The order of the low levels of BeH₃⁵⁺ (75° rhombus, R = 1.25 bohr)

Two electrons move in the continuum around fixed nuclei: Be, H(1), H(2) and H(3) go round a rhombus of side R, whose angle at Be is 75°, where R = 1.25. In atomic units Ĥ = h₁ + h₂ + 1/r₁₂, with h = −∇²/2 − 4/r_Be − 1/r_H(1) − 1/r_H(2) − 1/r_H(3). Energies omit the nuclear repulsion, 2·1/1.25 + 2·4/1.25 + 1/1.522 + 4/1.983 ≈ 10.674. The point group is C2v, with Be at (0, 0, 0.57), H(1) at (0, 0.76, −0.43), H(2) at (0, 0, −1.42) and H(3) at (0, −0.76, −0.43). Levels are numbered 1¹A₁, 2¹A₁, … in each sector. How much of their order can be proved?

Bounds are rounded outwards (lower ones down, upper ones up). Gaps come from the printed numbers.

The states of h below −1.17 are counted by the eigenvalues above 1 of its Birman–Schwinger kernel. Expanding that in 2024 Sturmians, with a bound on the rest, shows that eigenvalue number 30 is at most 0.977, so there are only 29: 12×a₁ + 7×b₂ + 7×b₁ + 3×a₂. Gaussian orbitals |i⟩ approximate those, and 6×a₁ + 2×b₂ + 2×b₁ + a₂ more allow for correlation. Bounds on their residuals prove h ≥ Σ eᵢ|i⟩⟨i| − 1.17(1 − P), where P projects on all 40. These are the main ones used below, with their radius about the centre of charge, their mean inverse distance from each kind of centre (which shows where they sit) and their e:

orbital | √⟨r²⟩ | ⟨1/r_Be⟩ | ⟨1/r_H(1)⟩ | ⟨1/r_H(2)⟩ | e
1a₁ | 0.696 | 3.99 | 0.81 | 0.51 | −10.128
2a₁ | 1.04 | 1.04 | 1.19 | 0.94 | −4.988
1b₂ | 1.18 | 1.01 | 1.05 | 0.59 | −4.254
1b₁ | 1.24 | 1.08 | 0.73 | 0.53 | −3.864
3a₁ | 1.6 | 1.10 | 0.56 | 0.39 | −3.434
4a₁ | 1.6 | 0.76 | 0.77 | 1.31 | −3.152
2b₂ | 1.6 | 0.79 | 0.82 | 0.63 | −2.796
2b₁ | 1.8 | 0.66 | 0.63 | 0.64 | −2.512
5a₁ | 2.0 | 0.64 | 0.66 | 0.50 | −2.381

Without repulsion a configuration has its bare energy, the sum of its e. A state with an electron outside P is only known to lie above −10.128 − 1.17 = −11.298, a ceiling on every bound from these orbitals. Bazley's projection restores part of the repulsion: by Cauchy–Schwarz, 1/r₁₂ is at least the operator that is (Q r₁₂ Q)⁻¹ on a set Q of configurations and 0 elsewhere, so that replacement lowers every level. Here Q holds all 1600 products, and the true Ĥ in the same space gives upper bounds (32 s). Each gap is relative to the level's distance below the one-electron ion at −10.120.

level | leading configuration (uncertified) | its bare energy | lower | upper | gap
1¹A₁ | (1a₁)² 98% | −10.128 − 10.128 = −20.256 | −18.129 | −17.896 | 3.0%
1³A₁ | 1a₁ 2a₁ 98% | −10.128 − 4.988 = −15.116 | −14.300 | −14.279 | 0.50%
2¹A₁ | 1a₁ 2a₁ 95% | −10.128 − 4.988 = −15.116 | −14.194 | −14.142 | 1.3%
1³B₂ | 1a₁ 1b₂ 97% | −10.128 − 4.254 = −14.382 | −13.516 | −13.491 | 0.74%
1¹B₂ | 1a₁ 1b₂ 95% | −10.128 − 4.254 = −14.382 | −13.449 | −13.409 | 1.2%
1³B₁ | 1a₁ 1b₁ 96% | −10.128 − 3.864 = −13.992 | −13.095 | −13.071 | 0.81%
1¹B₁ | 1a₁ 1b₁ 93% | −10.128 − 3.864 = −13.992 | −13.016 | −12.975 | 1.4%
2³A₁ | 1a₁ 3a₁ 86% | −10.128 − 3.434 = −13.562 | −12.755 | −12.728 | 1.0%
3¹A₁ | 1a₁ 3a₁ 81% | −10.128 − 3.434 = −13.562 | −12.666 | −12.597 | 2.8%
3³A₁ | 1a₁ 4a₁ 84% | −10.128 − 3.152 = −13.280 | −12.641 | −12.610 | 1.2%
4¹A₁ | 1a₁ 4a₁ 80% | −10.128 − 3.152 = −13.280 | −12.584 | −12.528 | 2.3%
2³B₂ | 1a₁ 2b₂ 95% | −10.128 − 2.796 = −12.924 | −12.235 | −12.202 | 1.6%
2¹B₂ | 1a₁ 2b₂ 91% | −10.128 − 2.796 = −12.924 | −12.200 | −12.152 | 2.4%
2³B₁ | 1a₁ 2b₁ 94% | −10.128 − 2.512 = −12.640 | −12.048 | −12.022 | 1.4%
2¹B₁ | 1a₁ 2b₁ 91% | −10.128 − 2.512 = −12.640 | −12.025 | −11.991 | 1.8%
4³A₁ | 1a₁ 5a₁ 73% | −10.128 − 2.381 = −12.509 | −11.964 | −11.943 | 1.2%
5¹A₁ | 1a₁ 5a₁ 76% | −10.128 − 2.381 = −12.509 | −11.947 | −11.915 | 1.8%

The same calculation puts every other level at −11.900 or above, so exactly 9·1 + 8·3 = 33 states lie lower, counting each level's spin and spatial degeneracy. The proved order is 1¹A₁ < 1³A₁ < 2¹A₁ < 1³B₂ < 1¹B₂ < 1³B₁ < 1¹B₁ < 2³A₁ < {3¹A₁, 3³A₁} < 4¹A₁ < 2³B₂ < 2¹B₂ < {2³B₁, 2¹B₁} < {4³A₁, 5¹A₁}, with overlapping enclosures in braces.

Separate Temple–Lehmann bounds with correlated Gaussians narrow 1¹A₁ to [−17.9101599, −17.9101306], 1³A₁ to [−14.280976, −14.280825] and 1³B₂ to [−13.494048, −13.493849].

Where one configuration makes up at least half of both a triplet and a singlet of the same symmetry, the best of these enclosures test Hund's rule. The means are those of the pure configuration in each spin:

configuration | levels | ⟨r₁₂⟩ | ⟨1/r₁₂⟩ | singlet − triplet | lower level
1a₁ 2a₁ | 1³A₁, 2¹A₁ | 1.35, 1.29 | 0.863, 1.04 | [0.086825, 0.138976] | triplet
1a₁ 1b₂ | 1³B₂, 1¹B₂ | 1.27, 1.21 | 0.926, 1.06 | [0.044849, 0.085048] | triplet
1a₁ 1b₁ | 1³B₁, 1¹B₁ | 1.24, 1.16 | 0.968, 1.13 | [0.055, 0.120] | triplet
1a₁ 3a₁ | 2³A₁, 3¹A₁ | 1.35, 1.31 | 0.881, 1.06 | [0.062, 0.158] | triplet
1a₁ 4a₁ | 3³A₁, 4¹A₁ | 1.89, 1.87 | 0.661, 0.754 | [0.026, 0.113] | triplet
1a₁ 2b₂ | 2³B₂, 2¹B₂ | 1.66, 1.63 | 0.742, 0.811 | [0.002, 0.083] | triplet
1a₁ 2b₁ | 2³B₁, 2¹B₁ | 1.92, 1.91 | 0.632, 0.671 | [−0.003, 0.057] | undecided
1a₁ 5a₁ | 4³A₁, 5¹A₁ | 1.96, 1.95 | 0.604, 0.630 | [−0.004, 0.049] | undecided